Three different atoms in a one-dimensional trap

Atoms A, B and C of masses 3, 6 and 4 move on a continuous line, each in a harmonic trap with ħ = ω = 1. Pairs repel by gδ(x − x′), with g(AB) = 10, g(AC) = 3 and g(BC) = 10. E is the lowest level of odd parity of the internal motion, without the centre of mass's ½.

Bounds are rounded outwards (lower ones down, upper ones up). Gaps come from the printed numbers.

In mass-scaled coordinates this is a plane oscillator, where a pair of reduced mass μ makes a δ line of strength γ = g√μ: 10√2 = 14.142 for AB, 3√(12/7) = 3.9279 for AC and 10√(12/5) = 15.492 for BC. Each ordering fills a wedge of angle φ, with cos²φ = 2 × (12/7)/3² = 8/21 (51.89°) for BAC, cos²φ = 2 × (12/5)/6² = 2/15 (68.58°) for ABC and cos²φ = (12/7) × (12/5)/4² = 9/35 (59.53°) for ACB. Free levels are 2, 2, 4, 4, 4, 4, 6, 6, …, and hard cores on all three pairs give 1 + 180°/68.58° in ABC, so 2 ≤ E ≤ 3.625.

In the free states with (1, 0) and (0, 1) quanta along and across AB, √π V = 14.142 × [[1, 0], [0, 0]] + 3.9279 × [[8/21, 0.4856], [0.4856, 13/21]] + 15.492 × [[2/15, −0.3399], [−0.3399, 13/15]] ≈ [[17.704, −3.358], [−3.358, 15.858]], with eigenvalues 13.298 and 20.264, so first order estimates 2 + 13.298/√π = 9.503, beyond even the hard-core value.

Weinstein weakens each line by letting it act on only n Hermite modes. With G their free resolvent, each negative eigenvalue of 1/γ + G(ε) is a level lifted above ε. Take ε = 3.39 and the mode x exp(−x²/2), which leaves 1.89 for the motion across. On one line G = Γ(−0.695)/2Γ(−0.195) = 0.3560. Between lines whose directions differ by θ, √π G = Σⱼ C(2j, j) 4⁻ʲ cos²ʲ⁻¹θ (cos²θ − 2j sin²θ)/(2j + 2 − ε):
AB and AC, θ = 51.89°: √(8/21) × [−1/1.39 − (3/7)/0.61 − (44/147)/2.61 − (200/1323)/4.61 − (640/9261)/6.61 + …], so the whole series gives G = −0.5520
AB and BC, θ = 68.58°: √(2/15) × [−1/1.39 − (4/5)/0.61 − (1/6)/2.61 − (19/675)/4.61 − (119/27000)/6.61 + …], so G = −0.4330
AC and BC, θ = 180° − 59.53°: −√(9/35) × [−1/1.39 − (43/70)/0.61 − (513/1960)/2.61 − (243/2800)/4.61 − 0.0264/6.61 + …], so G = 0.5295.
On AB, AC and BC, 1/γ + G = [[0.0707 + 0.3560, −0.5520, −0.4330], [−0.5520, 0.2546 + 0.3560, 0.5295], [−0.4330, 0.5295, 0.0645 + 0.3560]], with eigenvalues −0.044, −0.0065 and 1.51. Of two free levels under 3.39, none can stay, so E ≥ 3.39. At 3.44, [[0.485, −0.566, −0.452], [−0.566, 0.668, 0.549], [−0.452, 0.549, 0.478]] lifts one of two, too few.

Rayleigh–Ritz with polynomials in each wedge's polar coordinates gives upper bounds. Gaps are relative to the shift from 2, about 1.51.
n | trial functions | lower | upper | gap | time
1 | hard cores | 3.39 | 3.63 | 16% | 0.11 s
2 | 18 | 3.502 | 3.544 | 2.8% | 0.13 s
4 | 60 | 3.50831 | 3.50898 | 0.044% | 0.15 s
8 | 126 | 3.508854 | 3.508935 | 0.0054% | 0.22 s
16 | 270 | 3.508922 | 3.508934 | 0.00079% | 0.44 s
32 | 432 | 3.5089320 | 3.5089339 | 0.00013% | 1.1 s
So 3.5089320 ≤ E ≤ 3.5089339. Eight modes give 2.389 without AB (whose trial ⟨V⟩ is 0.054), 2.560 without AC (whose trial ⟨V⟩ is 0.003) and 2.310 without BC (whose trial ⟨V⟩ is 0.066).

The same methods enclose the other low levels of this symmetry.
level | free | bounds (lower at n = 8) | all cores hard
second | 2 | [3.651121, 3.651206] | 1 + 180°/59.53° ≈ 4.024 in ACB
third | 4 | [4.247210, 4.247224] | 1 + 180°/51.89° ≈ 4.469 in BAC
fourth | 4 | [5.48248, 5.48285] | 3 + 180°/68.58° ≈ 5.625 in ABC
fifth | 4 | [5.58321, 5.58361] | 3 + 180°/59.53° ≈ 6.024 in ACB
sixth | 4 | [6.096698, 6.096700] | 1 + 360°/68.58° ≈ 6.249 in ABC

Scaling all couplings:
g(AB), g(AC), g(BC) | lower at n = 16 | upper
1, 0.3, 1 | 2.5310040 | 2.5310059
5, 1.5, 5 | 3.325730 | 3.325744
20, 6, 20 | 3.568507 | 3.568520
100, 30, 100 | 3.613658 | 3.613671